Lehmann's bounds on four ¹A₁ levels of B₃¹³⁺ (isosceles triangle with apex angle 120°, R = 1 bohr)

Two electrons move in the continuum around fixed nuclei: B(1) and B(3) are each a distance R from B(2), at an angle of 120°, where R = 1. In atomic units Ĥ = h₁ + h₂ + 1/r₁₂, with h = −∇²/2 − 5/r_B(1) − 5/r_B(2) − 5/r_B(3). Energies omit the nuclear repulsion, 2·25/1 + 25/1.732 ≈ 64.434. The point group is C2v, with B(1) at (0, 0.87, −0.17), B(2) at (0, 0, 0.33) and B(3) at (0, −0.87, −0.17). In the sector ¹A₁ (totally symmetric), the levels are E₀ ≤ E₁ ≤ …, with each multiplet counted once. Enclose the lowest few together.

Energy bounds are rounded outwards (lower ones and ρ down, upper ones up), and certified gaps are rounded up. Heights above E₀ and their percentages come from the printed bounds.

The states of h below −5.49 are counted by the eigenvalues above 1 of its Birman–Schwinger kernel. Expanding that in 1950 Sturmians, with a bound on the rest, shows that eigenvalue number 27 is at most 0.989, so there are only 26: 11×a₁ + 7×b₂ + 5×b₁ + 3×a₂. Gaussian orbitals |i⟩ approximate those, and 5×a₁ + 2×b₁ + 4×b₂ + a₂ more allow for correlation. Bounds on their residuals prove h ≥ Σ eᵢ|i⟩⟨i| − 5.49(1 − P), where P projects on all 38. These are the main ones used below, with their radius about the centre of charge, their mean inverse distance from each kind of centre (which shows where they sit) and their e:

orbital | √⟨r²⟩ | ⟨1/r_B(1)⟩ | ⟨1/r_B(2)⟩ | e
1a₁ | 0.509 | 1.17 | 4.54 | −22.790
1b₂ | 0.908 | 2.77 | 1.05 | −20.533
2a₁ | 0.886 | 2.65 | 1.59 | −20.192
3a₁ | 0.759 | 1.17 | 1.54 | −12.390
4a₁ | 1.1 | 0.95 | 1.65 | −10.374

Without repulsion a configuration has its bare energy, the sum of its e. A state with an electron outside P is only known to lie above −22.790 − 5.49 = −28.280, a ceiling on every bound from these orbitals. Bazley's projection restores part of the repulsion: by Cauchy–Schwarz, 1/r₁₂ is at least the operator that is (Q r₁₂ Q)⁻¹ on a set Q of configurations and 0 elsewhere, so that replacement lowers every level.

Alone in Q, a configuration is lifted by 1/⟨r₁₂⟩, which is less than its true ⟨1/r₁₂⟩, while the others stay at their bare energies. The lowest few are:

sector | configuration | bare | ⟨r₁₂⟩ | bare + 1/⟨r₁₂⟩ | ⟨1/r₁₂⟩
¹A₁ | (1a₁)² | −22.790 − 22.790 = −45.580 | 0.5391 | −43.73 | 2.72
¹A₁ | 1a₁ 2a₁ | −22.790 − 20.192 = −42.982 | 0.9241 | −41.90 | 1.65
¹A₁ | (1b₂)² | −20.533 − 20.533 = −41.066 | 1.070 | −40.13 | 1.86
¹A₁ | (2a₁)² | −20.192 − 20.192 = −40.384 | 1.068 | −39.45 | 1.76
¹A₁ | 1a₁ 3a₁ | −22.790 − 12.390 = −35.180 | 0.8488 | −34.00 | 1.56
¹A₁ | 1a₁ 4a₁ | −22.790 − 10.374 = −33.164 | 0.9988 | −32.16 | 1.43
¹A₁ | 2a₁ 3a₁ | −20.192 − 12.390 = −32.582 | 1.061 | −31.64 | 1.23

That projection supplies a ρ ≤ Eₙ. Take the lowest n Ritz functions ψ of K correlated Gaussians, with upper bounds λ and residuals r = (Ĥ − λ)ψ. If their matrix of (Ĥ − x)(Ĥ − ρ) has k negative eigenvalues, then at least k levels lie between x and ρ, so Eₙ₋ₖ > x. That is Lehmann's bound. Even with half its kinetic energy, h is certified to stay above −42. So with T the electrons' kinetic energy and any s > 0, Ĥ + c ≥ (T + s)/2 for c = 84 + s/2. Dividing the product by Ĥ + c gives a weighted bound, in which (ρ + c)μ takes the place of ‖r‖² when x is near λ, for a certified μ ≥ 2⟨r|(T + s)⁻¹|r⟩. For comparison, "one by one" estimates the gap from applying that to single functions from the top down, each taking as its ρ the better of the result for the level above and Bazley's bound on it.

¹A₁ has 16·17/2 (a₁⊗a₁) + 11·12/2 (b₂⊗b₂) + 7·8/2 (b₁⊗b₁) + 4·5/2 (a₂⊗a₂) = 240 configurations. With Q made from the lowest orbitals:

orbitals | size of Q | E₀ ≥ | E₁ ≥ | E₂ ≥ | E₃ ≥ | E₄ ≥
1 | 1 | −43.726 | −42.982 | −41.066 | −40.384 | −35.180
2 | 2 | −43.712 | −42.982 | −40.384 | −40.118 | −35.180
3 | 4 | −43.625 | −41.602 | −40.101 | −38.503 | −35.180
4 | 7 | −43.616 | −41.584 | −40.093 | −38.486 | −33.966
6 | 10 | −43.601 | −41.580 | −40.090 | −38.441 | −33.964
9 | 20 | −43.559 | −41.516 | −40.081 | −38.419 | −33.934
13 | 35 | −43.553 | −41.500 | −40.071 | −38.368 | −33.917
26 | 115 | −43.534 | −41.480 | −40.067 | −38.336 | −33.870
32 | 177 | −43.510 | −41.436 | −40.052 | −38.232 | −33.846
38 | 240 | −43.430 | −41.353 | −40.039 | −38.116 | −33.795

Take n = 4, ρ = −33.8, s = 20 and c = 94. In brackets is each Ritz value's gap to its weighted lower bound, with both rounded outwards:

K | λ₀ | λ₁ | λ₂ | λ₃ | seconds
8 | −42.657 (33.175) | −40.530 (11.087) | −39.258 (10.030) | −35.534 (13.239) | 0.3
16 | −43.072 (2.599) | −40.947 (3.001) | −39.747 (3.657) | −37.518 (5.314) | 0.6
32 | −43.219 (0.480) | −41.091 (0.627) | −39.910 (0.667) | −37.739 (1.476) | 1.5
64 | −43.248 (0.060) | −41.119 (0.093) | −39.934 (0.162) | −37.779 (0.147) | 4.1
128 | −43.2518 (0.0067) | −41.1234 (0.0090) | −39.941 (0.012) | −37.783 (0.023) | 15
256 | −43.25227 (0.00058) | −41.12379 (0.00089) | −39.9417 (0.0012) | −37.7844 (0.0022) | 58

At K = 256, the certified gaps compare with the estimates from the matrix's diagonal alone:

level | ‖r‖²/(ρ − λ) | unweighted gap | μ(ρ + c)/(ρ − λ) | weighted gap | one by one
E₀ | 8.50/9.45227 ≈ 0.90 | 0.93 | 9.06×10⁻⁵·60.2/9.45227 ≈ 0.00058 | 0.00058 | 0.0023
E₁ | 9.50/7.32379 ≈ 1.3 | 1.3 | 0.000108·60.2/7.32379 ≈ 0.00089 | 0.00089 | 0.0050
E₂ | 11.0/6.1417 ≈ 1.8 | 1.9 | 0.000116·60.2/6.1417 ≈ 0.0011 | 0.0012 | 0.0030
E₃ | 8.09/3.9844 ≈ 2.0 | 2.0 | 0.000139·60.2/3.9844 ≈ 0.0021 | 0.0022 | 0.0021

level | leading configurations (uncertified) | best enclosure | height above E₀
E₀ | (1a₁)² 83%, 1a₁ 2a₁ 15% | [−43.25285, −43.25227] | —
E₁ | 1a₁ 2a₁ 76%, (1a₁)² 14% | [−41.12468, −41.12379] | [2.12759, 2.12906] (±0.035%)
E₂ | (1b₂)² 54%, (2a₁)² 37% | [−39.9429, −39.9417] | [3.30937, 3.31115] (±0.027%)
E₃ | (2a₁)² 60%, (1b₂)² 37% | [−37.7866, −37.7844] | [5.46567, 5.46845] (±0.025%)